Local-energy lower bounds in the M = 0⁺ sector of charges −1, −1, +2 with masses 4, 1, 2 in a plane

Particles 1, 2 and 3 have charges −1, −1, +2 and masses 4, 1, 2, and move in a continuous plane, with 1/r potentials. With ħ = 1,
H = p₁²/8 + p₂²/2 + p₃²/4 − 2/r₁ − 2/r₂ + 1/r₁₂,
where r₁ and r₂ are measured from particle 3 and p₃ = −p₁ − p₂.
The M = 0⁺ sector has angular momentum 0 and even parity under reflection. Its continuum starts at E∞ = −32/3, the 1s energy of the pair (1, 3), whose reduced mass is 4/3. Bound the bottom E₁ of its spectrum from below without knowing any higher level, with gaps relative to the binding energy B = E∞ − E₁.

Bounds and the final range are rounded outwards (lower ends down, upper ends up). Gaps come from the printed numbers.

Barta's inequality. Take φ = exp(−S), which needn't be normalizable. Writing ψ = φf gives ⟨H⟩ = ∫ |φ|² Σᵢ|∇ᵢf|²/(2mᵢ) + ⟨Hφ/φ⟩, so E₁ is at least the infimum of the local energy Hφ/φ = V + Σᵢ(ΔᵢS − |∇ᵢS|²)/(2mᵢ). The poles of the potential V cancel if S's slope in each distance is exactly that pair's reduced mass times its attraction, divided by ½ (in a plane), here (4/3) × 2/0.5, (2/3) × 2/0.5 and −0.8 × 1/0.5. That gives S₀ = (16/3)r₁ + (8/3)r₂ − 1.6r₁₂ and, with θᵢ the angle at particle i,
Hφ/φ = −17.6 + (32/15) cos θ₁ + (64/15) cos θ₂ − (64/9) cos θ₃.
This is least on a straight line, since a stationary triangle would need all three cosines' coefficients to share a strict sign. With particle 1, 2 or 3 in the middle it is −1016/45, −1208/45 or −184/45, so E₁ ≥ −1208/45. Dropping the repulsion and p₃² gives −40, which is worse. From above, 140 Hylleraas terms give E₁ ≤ −12.667, which sets the scale B ≈ 2.000.

Cubic corrections. Take S = S₀ + P/(ℓ² + r₁² + r₂²) with ℓ = 0.7, where the cubic P leaves those slopes unchanged wherever two particles meet. Hφ/φ is concave in P, so the best P solves a convex problem. Its terms were dropped one at a time, always the one least missed on a sample of triangles. The table admits them in the reverse order, and gives the best bound so far:
term added | E₁ ≥ | gap/B
r₁₂² | −1208/45 | 7.1
r₁(r₂² − r₁₂²) | −22.61 | 5.0
r₂³ | −19.81 | 3.6
r₁³ | −19.43 | 3.4
r₂(r₁² − r₁₂²) | −19.28 | 3.3
r₁₂³ | −18.74 | 3.0
[r₁r₂(r₁ + r₂ − r₁₂) + r₁₂(r₁² + r₂²)/2] | −17.91 | 2.6
r₂² | −17.79 | 2.6
r₁₂(r₁² − r₂²) | −17.58 | 2.5
r₁² | −17.46 | 2.4
With all the terms, ℓ = 0.05 gives −22.05, ℓ = 0.1 gives −20.55, ℓ = 0.3 gives −18.22 and ℓ = 2 gives −20.37.

Certificates. Clearing denominators turns Hφ/φ − E into a polynomial of degree 11, and its Bernstein coefficients are checked to be nonnegative on boxes of size and shape that cover all triangles, however large. With P's coefficients rounded, which can cost a little,
P = 0.95r₁₂² − 1.9r₁(r₂² − r₁₂²) proves E₁ ≥ −23;
P = 1.6r₁₂² − 0.87r₂³ − 0.72r₁(r₂² − r₁₂²) proves E₁ ≥ −20.03;
P = 0.308r₂² + 1.69r₁₂² − 3.6r₁³ − 2.23r₂³ − 1.65r₁₂³ − 1.46r₁(r₂² − r₁₂²) − 2.61r₂(r₁² − r₁₂²) + 1.27r₁₂(r₁² − r₂²) + 2.53[r₁r₂(r₁ + r₂ − r₁₂) + r₁₂(r₁² + r₂²)/2] proves E₁ ≥ −17.6. On a few triangles, the local energy of S₀ compares as follows with that for the last P, whose three parts use the unrounded slopes:
r₁, r₂, r₁₂ | Hφ/φ for S₀ | S's three slopes | V | terms linear in S | quadratic term | Hφ/φ
0.2, 0.4, 0.6 | −4.1 | 5.21, 1.66, 0.932 | −13.33 | 8.86 | −11.23 | −15.70
0.2, 1, 0.8 | −22.6 | 5.54, −0.226, 0.864 | −10.750 | 10.333 | −10.007 | −10.424
0.2, 1, 1.2 | −4.1 | 5.65, −0.281, 0.677 | −11.17 | 9.31 | −13.89 | −15.75
0.4, 0.2, 0.2 | −26.8 | 3.54, 2.61, 0.0281 | −10.00 | 14.64 | −14.38 | −9.74
0.4, 2, 2 | −13.9 | 5.87, −0.351, 0.236 | −5.50 | 5.24 | −12.89 | −13.15
0.6, 0.8, 1 | −12.9 | 4.06, 0.538, 1.12 | −4.83 | −0.43 | −8.34 | −13.60
1, 0.4, 0.8 | −21.6 | 1.75, 2.57, 1.47 | −5.8 | 5.9 | −8.3 | −8.2
1.2, 1.6, 2 | −12.9 | 4.22, 0.392, 0.505 | −2.42 | −0.65 | −7.42 | −10.49

What holds the cubic bound down at ℓ = 0.7. The dual optimum (uncertified) is a distribution over the triangles where Hφ/φ is least. Each row merges nearby triangles and shows the heaviest:
weight | r₁, r₂, r₁₂
37% | 0.306, 0.471, 0.698
25% | 0.126, 0.126, ≈ 0 (flat)
18% | 0.017, 0.339, 0.322 (flat)
10% | infinitely large, as 1.00 : 1.00 : ≈ 0 (flat)
4% | 0.263, ≈ 0, 0.263 (flat)
4% | infinitely large, as 1.00 : ≈ 0 : 1.00 (flat)
2% | all others

Higher degrees. Take S = S₀ + P/(ℓ² + r₁² + r₂²)ⁿ, with P of degree 2n + 1 and ℓ from a coarse scan:
n | coefficients | ℓ | E₁ ≥ | gap/B | seconds
1 | 10 | 0.7 | −17.46 | 2.4 | 0.6
2 | 40 | 0.3 | −13.426 | 0.38 | 4
3 | 98 | 0.2 | −12.845 | 0.089 | 30
So −12.845 ≤ E₁ ≤ −12.667. The binding energy lies between 2.000 and 2.179.